13 strictly correlated dipoles in a Gaussian dot with a dome-shaped core

In the continuous plane, 13 dipoles have a density ρ that is the sum of a part ∝ (1 − r²/4)^(3/2) for r < 2, holding 8, and a part ∝ exp(−r²/4), holding 5. Pairs at distance d repel with w = 1/d³. V is the least mean repulsion of any plan, a joint distribution of the 13 positions with density ρ.

Bounds on V are rounded outwards (lower ones down, upper ones up), and percentages come from the printed numbers unless stated otherwise.

A first bound uses only ∫r²ρ = 8·(8/7) + 5·4 = 204/7. As Σ_{i<j} d² = 13Σ|r_i|² − |Σr_i|², the mean d² of the 78 pairs is at most (1/6)·(204/7) ≈ 4.86, and since w is falling and convex in d², V is at least 78 times w at that d²: V ≥ 7.2.

Upper bounds. The mean number N(r) within r is 1, 2, … at r = 0.406, 0.583, 0.726, 0.854, 0.975, 1.09, 1.21, 1.34, 1.48, 1.65, 1.92, 2.54. Cut ρ into 2600 thin annuli of equal weight, deal them into 200 equally likely configurations, optimize each one's angles and rotate it at random. Placing dipoles at N(r) = t, 1 + t, 2 + t, … for 0 < t < 1 gives V ≤ 39.34, the zigzag t, 2 − t, 2 + t, 4 − t, 4 + t, … gives 38.64, and annealing the deal gives 38.26 (11 s).

Lower bounds. Suppose w ≥ g = u(r) + u(r′) + Σ_{l≤L} K_l(r, r′) cos lθ at all radii and mutual angles θ, where each kernel K_l is positive semidefinite. Summed over all pairs and self-pairs, its term is a sum of squared multipole moments, which average at least those of ρ (zero for l > 0). So V ≥ 12∫ρu + ½∬ρρK₀ − ½Σ∫ρK_l(r, r). A semidefinite program finds g in 20 radial splines, and interval arithmetic checks it everywhere, lowering it slightly where needed. Gaps to the best plan are relative to its repulsion:
L | unknowns | V ≥ | gap | time | g at r = r′ = 1.2
0 | 210 | 12.98 | 66% | 5 s | 0.072
1 | 420 | 24.58 | 36% | 9 s | 0.198 + 0.211 cos θ
2 | 630 | 31.71 | 17% | 12 s | 0.373 + 0.519 cos θ + 0.219 cos 2θ
3 | 840 | 35.65 | 6.8% | 14 s | 0.576 + 0.871 cos θ + 0.494 cos 2θ + 0.186 cos 3θ
4 | 1050 | 37.29 | 2.5% | 12 s | 0.758 + 1.180 cos θ + 0.733 cos 2θ + 0.366 cos 3θ + 0.128 cos 4θ
6 | 1470 | 37.88 | 0.99% | 18 s | 0.923 + 1.450 cos θ + 0.960 cos 2θ + 0.543 cos 3θ + 0.255 cos 4θ + 0.089 cos 5θ + 0.016 cos 6θ
8 | 1890 | 37.89 | 0.97% | 27 s | 0.919 + 1.444 cos θ + 0.956 cos 2θ + 0.540 cos 3θ + 0.252 cos 4θ + 0.087 cos 5θ + 0.015 cos 6θ + 0.001 cos 7θ + 0.001 cos 8θ
12 | 2730 | 37.90 | 0.94% | 55 s | 0.921 + 1.443 cos θ + 0.950 cos 2θ + 0.537 cos 3θ + 0.254 cos 4θ + 0.091 cos 5θ + 0.019 cos 6θ + 0.002 cos 7θ + 0.002 cos 8θ + 0.004 cos 9θ + 0.003 cos 10θ + 0.001 cos 11θ
Terms of g under 0.0005 in size are left out.

So 37.90 ≤ V ≤ 38.26. What follows is uncertified. In the best plan, multipole fluctuations account for 5% of the unrounded gap (l = 0), 14% (l = 1), 5% (l = 2), 6% (l = 3), 3% (l = 4) and 3% (l = 6). The rest is any other l, w − g on the plan's pairs, and discretization.

The bound's derivative approximates the Kantorovich potential v = δV/δρ; a trap −v would balance the repulsion. The last three columns are averages over the best plan, for a dipole at r and for the count within r:
r | N(r) | ρ | v − v(3.6) | outward force | distance to nearest neighbour | count's variance
0.18 | 0.20 | 2.0 | 17.9 | 4.9 | 0.79 | 0.2
0.31 | 0.59 | 1.9 | 17.2 | 7.9 | 0.77 | 0.2
0.57 | 1.92 | 1.8 | 14.8 | 12 | 0.75 | 0.6
0.76 | 3.26 | 1.6 | 12.6 | 13 | 0.78 | 0.3
0.92 | 4.54 | 1.4 | 10.4 | 13 | 0.80 | 0.6
1.1 | 6.05 | 1.2 | 8.15 | 12 | 0.84 | 0.5
1.2 | 6.89 | 1.1 | 6.99 | 11 | 0.88 | 0.3
1.4 | 8.45 | 0.82 | 5.02 | 8.6 | 0.93 | 0.7
1.6 | 9.74 | 0.55 | 3.52 | 6.7 | 0.97 | 0.5
2 | 11.16 | 0.15 | 1.69 | 3.3 | 1.2 | 0.3
2.9 | 12.39 | 0.049 | 0.303 | 0.69 | 1.9 | 0.3
3.6 | 12.80 | 0.016 | 0 | 0.26 | 2.5 | 0.2

How closely the rounded series for g follow w at r = r′ = 1.2 (rounded and not yet lowered, they can slightly exceed it):
θ | w | L = 1 | L = 2 | L = 4 | L = 12
15° | 32.529 | 0.402 | 1.064 | 2.855 | 3.660
30° | 4.172 | 0.381 | 0.932 | 2.082 | 2.421
45° | 1.291 | 0.347 | 0.740 | 1.206 | 1.249
60° | 0.579 | 0.304 | 0.523 | 0.552 | 0.563
75° | 0.321 | 0.253 | 0.318 | 0.234 | 0.309
90° | 0.205 | 0.198 | 0.154 | 0.153 | 0.205
105° | 0.145 | 0.143 | 0.049 | 0.141 | 0.145
120° | 0.111 | 0.093 | 0.004 | 0.104 | 0.108
150° | 0.080 | 0.015 | 0.033 | 0.039 | 0.080
180° | 0.072 | −0.013 | 0.073 | 0.073 | 0.071

Each program's dual is a relaxed pair distribution. In any plan 13 + 2⟨Σ_{i<j} cos lθ⟩ is a mean square, but these distributions need to keep it nonnegative only for l ≤ L:
l | L = 1 | L = 2 | L = 4 | L = 12 | plan
1 | 0.3 | 0.2 | 0.9 | 0.6 | 1.1
2 | −134 | 0.9 | 0.8 | 1.1 | 0.8
3 | 45 | −118 | 0.9 | 0.7 | 0.6
4 | 146 | 58 | 8 | 8 | 4
5 | −38 | 17 | −60 | 4 | 8
6 | −97 | 110 | 75 | 4 | 6